Cutting a C₂₂H₁₂ hydrocarbon with two pentagons and four hexagons into fragments: lower bounds in the Hubbard model

The molecule is C₂₂H₁₂, with the SMILES C1=CC2=CC=CC3=C2C(=C1)C=C1C2=C4C(=CC=CC4=C13)C=C2. Its 22 carbons, numbered in that order, have one π orbital each, and the 27 bonds are 1–2–…–10, 11–12–…–20, 21–22, 1–10, 3–8, 7–20, 9–11, 12–20, 13–22, 14–19 and 15–21. The Hamiltonian is H = −Σ tᵢⱼhᵢⱼ + U Σ nᵢ↑nᵢ↓, where hᵢⱼ = Σσ (c†ᵢσ cⱼσ + h.c.) hops along a bond. The hopping tᵢⱼ is 1.1 on 11–12, 13–14, 15–16, 17–18, 19–20 and 21–22, 0.9 on 7–20, 9–11, 12–13, 12–20, 13–22, 14–15, 14–19, 15–21, 16–17 and 18–19, and 1 on the other bonds, with U = 2.

We bound E₀, the lowest energy of this finite lattice model with 22 π electrons, using interacting pieces of at most six atoms.

Bounds are rounded outwards (lower ones down, upper ones up), unless marked “about”. Gaps and percentages come from the printed numbers.

From above, the best determinant found gives −19.759 and a matrix-product state of bond dimension 300 gives E₀ ≤ −21.139, with a hopping energy of −29.3. For a lower bound, put xᵢ = nᵢ − 1 and qᵢ = xᵢ²/2. Since Σxᵢ = 0, the on-site terms equal 2Σqᵢ, and any multiple μΣxᵢ can be subtracted. If H is cut into pieces, E₀ is at least the sum of their lowest eigenvalues, each taken over all electron numbers N and spins S (Anderson's bound).

Start with the bonds. Each term is shared equally among those of the 27 pieces that contain it. Here μ = 0. Like pieces share a row.

piece | how many | N, S | energy ≥
−h₁₂ + q₁ + q₂ | 4 | 2, 0 | −1.5616
−h₂₃ + q₂ + (2/3)q₃ | 4 | 2, 0 | −1.6263
−h₃₈ + (2/3)(q₃ + q₈) | 3 | 2, 0 | −1.6943
−0.9h₇,₂₀ + (2/3)(q₇ + q₂₀) | 5 | 2, 0 | −1.4973
−0.9h₉,₁₁ + (2/3)q₉ + q₁₁ | 4 | 2, 0 | −1.4310
−1.1h₁₁,₁₂ + q₁₁ + (2/3)q₁₂ | 2 | 2, 0 | −1.8225
−1.1h₁₃,₁₄ + (2/3)(q₁₃ + q₁₄) | 2 | 2, 0 | −1.8918
−0.9h₁₆,₁₇ + q₁₆ + q₁₇ | 1 | 2, 0 | −1.3682
−1.1h₁₇,₁₈ + q₁₇ + q₁₈ | 2 | 2, 0 | −1.7562

So E₀ ≥ −4×1.5616 − 4×1.6263 − 3×1.6943 − 5×1.4973 − 4×1.4310 − 2×1.8225 − 2×1.8918 − 1.3682 − 2×1.7562 = −43.3542. The pieces' ground states disagree: ⟨q₁₆⟩ is 0.183 in {16, 17} but 0.203 in {15, 16} (the trial state has 0.181). Moving a little of a term to the piece where it contributes the higher energy raises the sum.

The next table tunes the shares, then adds a free-electron piece that spans the whole graph (its minimum is −Σ|one-electron levels|), and then lets overlapping pieces trade terms Sᵢ·Sⱼ, xᵢxⱼ and longer hops that cancel in the sum. Each entry has its own tuned μ.

pieces | how many | atoms in each | equal | tuned | free piece | trades | gap/hopping energy | seconds
bonds | 27 | 2 | −43.36 | −43.33 | −27.96 | −27.96 | 23% | 6.6
stars (an atom and its neighbours) | 22 | 3–4 | −26.57 | −24.46 | −24.15 | −23.99 | 9.7% | 13
connected triples | 42 | 3 | −29.86 | −28.22 | −25.20 | −25.06 | 13% | 27
pentagons and hexagons | 6 | 5–6 | −25.70 | −25.34 | −23.73 | −23.51 | 8.1% | 22
bonds with all their neighbours | 27 | 4–6 | −26.69 | −23.89 | −23.63 | −22.22 | 3.7% | 180

For the bonds with all their neighbours, the three steps remove 50%, 5% and 25% of the equal shares' gap. Without the free piece, the tuned bonds do worse than simply dropping U, which gives about −30.81.

Here is a whole certificate on the pentagons and hexagons, with the shares from the column “free piece” rounded. Here μ = −0.2. A piece's slack is its mean in the trial state less its bound.

piece | copies | N, S | energy ≥ | slack
−0.95(h₁₂ + h₁,₁₀) − 0.55h₂₃ − 0.15h₃₈ − 0.25h₈₉ − 0.6h₉,₁₀ + 2(q₁ + q₂ + q₁₀) + 1.05q₃ + 0.9q₈ + 1.45q₉ + 0.25(x₁ + x₂ + x₁₀) + 0.15(x₃ + x₉) + 0.1x₈ | 1 | 6, 0 | −2.734 | 0.350
−0.5(h₃₄ + h₆₇) − 0.1h₃₈ − 0.95(h₄₅ + h₅₆) − 0.15h₇₈ + 0.95q₃ + 2(q₄ + q₅ + q₆) + 1.45q₇ + 0.25q₈ + 0.1(x₃ + x₈) + 0.2(x₄ + x₅ + x₆) + 0.15x₇ | 1 | 6, 0 | −2.486 | 0.288
−0.15h₇₈ − 0.1(h₇,₂₀ + h₁₂,₂₀) − 0.2h₈₉ − 0.4h₉,₁₁ − 0.55h₁₁,₁₂ + 0.55(q₇ + q₉) + 0.85q₈ + 2q₁₁ + 1.2q₁₂ + 0.3q₂₀ + 0.05(x₇ + x₉ + x₂₀) + 0.2x₁₁ + 0.1x₁₂ | 1 | 6, 0 | −1.051 | 0.415
−0.3h₁₂,₁₃ − 0.35(h₁₂,₂₀ + h₁₃,₁₄) − 0.4(h₁₄,₁₉ + h₁₉,₂₀) + 0.8q₁₂ + 0.85q₁₃ + q₁₄ + 1.4q₁₉ + 1.7q₂₀ + 0.05(x₁₂ + x₂₀) − 0.1x₁₄ + 0.1x₁₉ | 1 | 5, 1/2 | −1.113 | 0.429
−0.35(h₁₃,₁₄ + h₁₄,₁₅) − 0.65h₁₃,₂₂ − 0.55h₁₅,₂₁ − 0.9h₂₁,₂₂ + 1.15q₁₃ + 1.1q₁₄ + 0.7q₁₅ + 2(q₂₁ + q₂₂) + 0.05(x₁₃ + x₂₁) + 0.1(x₁₄ + x₁₅ + x₂₂) | 1 | 5, 1/2 | −2.047 | 0.266
−0.15h₁₄,₁₅ − 0.7h₁₅,₁₆ − 0.75h₁₆,₁₇ − h₁₇,₁₈ − 0.55h₁₈,₁₉ − 0.1q₁₄ + 1.3q₁₅ + 2(q₁₆ + q₁₇ + q₁₈) + 0.6q₁₉ + 0.2x₁₆ + 0.1x₁₇ + 0.15x₁₈ | 1 | 6, 0 | −2.637 | 0.229
−0.05(h₁₂ + h₁,₁₀ + h₄₅ + h₅₆) − 0.45(h₂₃ + h₁₂,₂₀) − 0.5(h₃₄ + h₆₇ + h₉,₁₁ + h₁₄,₁₉) − 0.75h₃₈ − 0.7(h₇₈ + h₁₉,₂₀) − 0.8h₇,₂₀ − 0.55(h₈₉ + h₁₁,₁₂) − 0.4(h₉,₁₀ + h₁₃,₁₄ + h₁₄,₁₅ + h₁₅,₁₆) − 0.6h₁₂,₁₃ − 0.25h₁₃,₂₂ − 0.35(h₁₅,₂₁ + h₁₈,₁₉) − 0.15h₁₆,₁₇ − 0.1h₁₇,₁₈ − 0.2h₂₁,₂₂ − 0.05(x₁ + x₂ + x₃ + x₁₀) + 0.05(x₁₂ + x₁₈) + 0.15(x₁₃ + x₂₁) + 0.2x₁₄ + 0.1(x₁₅ + x₁₇ + x₁₉ + x₂₀ + x₂₂) | 1 | free | −11.745 | 0.696

So E₀ ≥ −2.734 − 2.486 − 1.051 − 1.113 − 2.047 − 2.637 − 11.745 = −23.813. The slacks add up to 2.673, which is this certificate's gap up to rounding, and 26% of that lies in the free piece. The best entry in the table of all the cuts gives −22.22 ≤ E₀ ≤ −21.139.